Necessary and sufficient conditions for the well e^(−r) + 30e^(−2r) to bind

In the continuum in three dimensions, H = −∇² − g v(r) (ħ = 1, mass ½), with v(r) = e^(−r) + 30e^(−2r). For angular momenta ℓ = 0, 1, 3, 4, 5, 6 and 10, bound the coupling at which the first bound state appears.

Bounds and their coefficients are rounded outwards (lower bounds down, sufficient couplings up). The table of lower bounds and the errors come from the printed numbers.

With t = ln r and λ = ℓ + ½, a sector binds exactly when some w(t), which stands for √r times the radial function, has ∫(w′² + λ²w²) dt < g∫q w² dt, where q = r²v. Hölder's inequality and the sharp Sobolev inequality on the line then require g^p I(p) ≥ C(2λ)^(2p−1), with I(p) = ∫q^p dt and C = p^p Γ(p)²/((p − 1)^(p−1) Γ(2p)) (Glaser–Martin–Grosse–Thirring). p = 1 is Bargmann's condition.

I(1) = ∫ [r e^(−r) + 30r e^(−2r)] dr = 1 + 15/2 = 17/2 = 8.5, so g ≥ 4λ/17
I(5/4) = ∫ r^(3/2) (e^(−r) + 30e^(−2r))^(5/4) dr ≈ 10.9094, so g ≥ 0.38117λ^(6/5)
I(3/2) = ∫ r²(e^(−r) + 30e^(−2r))^(3/2) dr ≈ 14.3430, so g ≥ 0.43260λ^(4/3)
I(2) = ∫ [r³e^(−2r) + 60r³e^(−3r) + 900r³e^(−4r)] dr = 3/8 + 40/9 + 675/32 = 7463/288 ≈ 25.9132, so g ≥ 0.45366λ^(3/2)
I(3) = ∫ [r⁵e^(−3r) + 90r⁵e^(−4r) + 2700r⁵e^(−5r) + 27000r⁵e^(−6r)] dr = 40/243 + 675/256 + 2592/125 + 625/9 = 723026261/7776000 ≈ 92.9818, so g ≥ 0.42623λ^(5/3)
I(4) = ∫ [r⁷e^(−4r) + 120r⁷e^(−5r) + 5400r⁷e^(−6r) + 108000r⁷e^(−7r) + 810000r⁷e^(−8r)] dr = 315/4096 + 24192/15625 + 875/54 + 77760000/823543 + 15946875/65536 ≈ 355.580, so g ≥ 0.39514λ^(7/4)
I(6) = ∫ [r¹¹e^(−6r) + 180r¹¹e^(−7r) + 13500r¹¹e^(−8r) + 540000r¹¹e^(−9r) + 12150000r¹¹e^(−10r) + 145800000r¹¹e^(−11r) + 729000000r¹¹e^(−12r)] dr ≈ 5687.76, so g ≥ 0.35313λ^(11/6)
p → ∞ is Hardy's bound. q peaks at r ≈ 1.05, where dq/dr = −r(r − 2)e^(−r) − 60r(r − 1)e^(−2r) vanishes, and q ≤ 4.4362 gives g ≥ 0.22541λ².

The resulting lower bounds on g are:
ℓ | p = 1 | 5/4 | 3/2 | 2 | 3 | 4 | 6 | ∞
0 | 0.117 | 0.1659 | 0.17167 | 0.160 | 0.134 | 0.117 | 0.0990 | 0.0563
1 | 0.352 | 0.620 | 0.742 | 0.833 | 0.837 | 0.803 | 0.742 | 0.507
3 | 0.823 | 1.71 | 2.29 | 2.97 | 3.43 | 3.5389 | 3.510 | 2.76
4 | 1.05 | 2.31 | 3.21 | 4.33 | 5.22 | 5.493 | 5.5653 | 4.56
5 | 1.29 | 2.94 | 4.19 | 5.85 | 7.30 | 7.80 | 8.0401 | 6.81
6 | 1.52 | 3.60 | 5.24 | 7.51 | 9.64 | 10.45 | 10.921 | 9.52
10 | 2.47 | 6.40 | 9.94 | 15.4 | 21.4 | 24.2 | 26.30 | 24.8

As v never rises, the s wave also needs √g ∫√v dr ≥ π/2 (Calogero–Cohn), and ∫√v dr ≈ 6.00630 gives g ≥ 0.068. Martin's s-wave condition is g² ∫v dr ∫r²v dr ≥ 1. Here ∫v dr = 1 + 15 = 16 and ∫r²v dr = 2 + 15/2 = 19/2 = 9.5, so g ≥ 0.081.

Any trial w gives a sufficient coupling, the left side's integral over the right's. Calogero's has a kink at r = R, and the Sobolev optimizers are smooth.
ℓ = 0: √min(r/R, R/r) with R = 0.95 gives 1/4.9880, or 0.201. √sech(ln(r/0.91)) gives (3π/8)/6.83168, or 0.17245.
ℓ = 1: min(r/R, R/r)^(3/2) with R = 1 gives 3/2.5471, or 1.178. sech²(3 ln(r/0.95)/4) gives (24/5)/5.59576, or 0.8578.
ℓ = 3: min(r/R, R/r)^(7/2) with R = 1 gives 7/1.2220, or 5.73. sech³(7 ln(r)/6) gives (64/5)/3.60057, or 3.5550.
ℓ = 4: min(r/R, R/r)^(9/2) with R = 1 gives 9/0.96295, or 9.35. sech⁵(9 ln(r)/10) gives (1536/77)/3.57493, or 5.5800.
ℓ = 5: min(r/R, R/r)^(11/2) with R = 1 gives 11/0.79334, or 13.87. sech⁵(11 ln(r)/10) gives (512/21)/3.02670, or 8.0553.
ℓ = 6: min(r/R, R/r)^(13/2) with R = 1 gives 13/0.67403, or 19.3. sech⁸(13 ln(r)/16) gives (32768/935)/3.18516, or 11.003.
ℓ = 10: min(r/R, R/r)^(21/2) with R = 1 gives 21/0.41997, or 50.1. sech⁸(21 ln(r)/16) gives (688128/12155)/2.07484, or 27.286.

A validated node count gives the true thresholds, and relative errors are measured from the middle of its interval. The table has them for the better upper bound and for the best finite p above. Its last columns share out the latter's loss, unless that is negligible, between the two inequalities, in the true state (uncertified).
ℓ | between | upper bound's error | p | its error | Hölder's share | Sobolev's
0 | 0.172312 and 0.172313 | 0.080% | 3/2 | 0.37% | 84% | 16%
1 | 0.84943 and 0.84944 | 0.98% | 3 | 1.5% | 62% | 38%
3 | 3.54890 and 3.54891 | 0.17% | 4 | 0.28% | 62% | 38%
4 | 5.57372 and 5.57373 | 0.11% | 6 | 0.15% | 60% | 40%
5 | 8.04908 and 8.04909 | 0.077% | 6 | 0.11% | 62% | 38%
6 | 10.9750 and 10.9751 | 0.25% | 6 | 0.49% | 55% | 45%
10 | 27.1867 and 27.1868 | 0.37% | 6 | 3.3% | 53% | 47%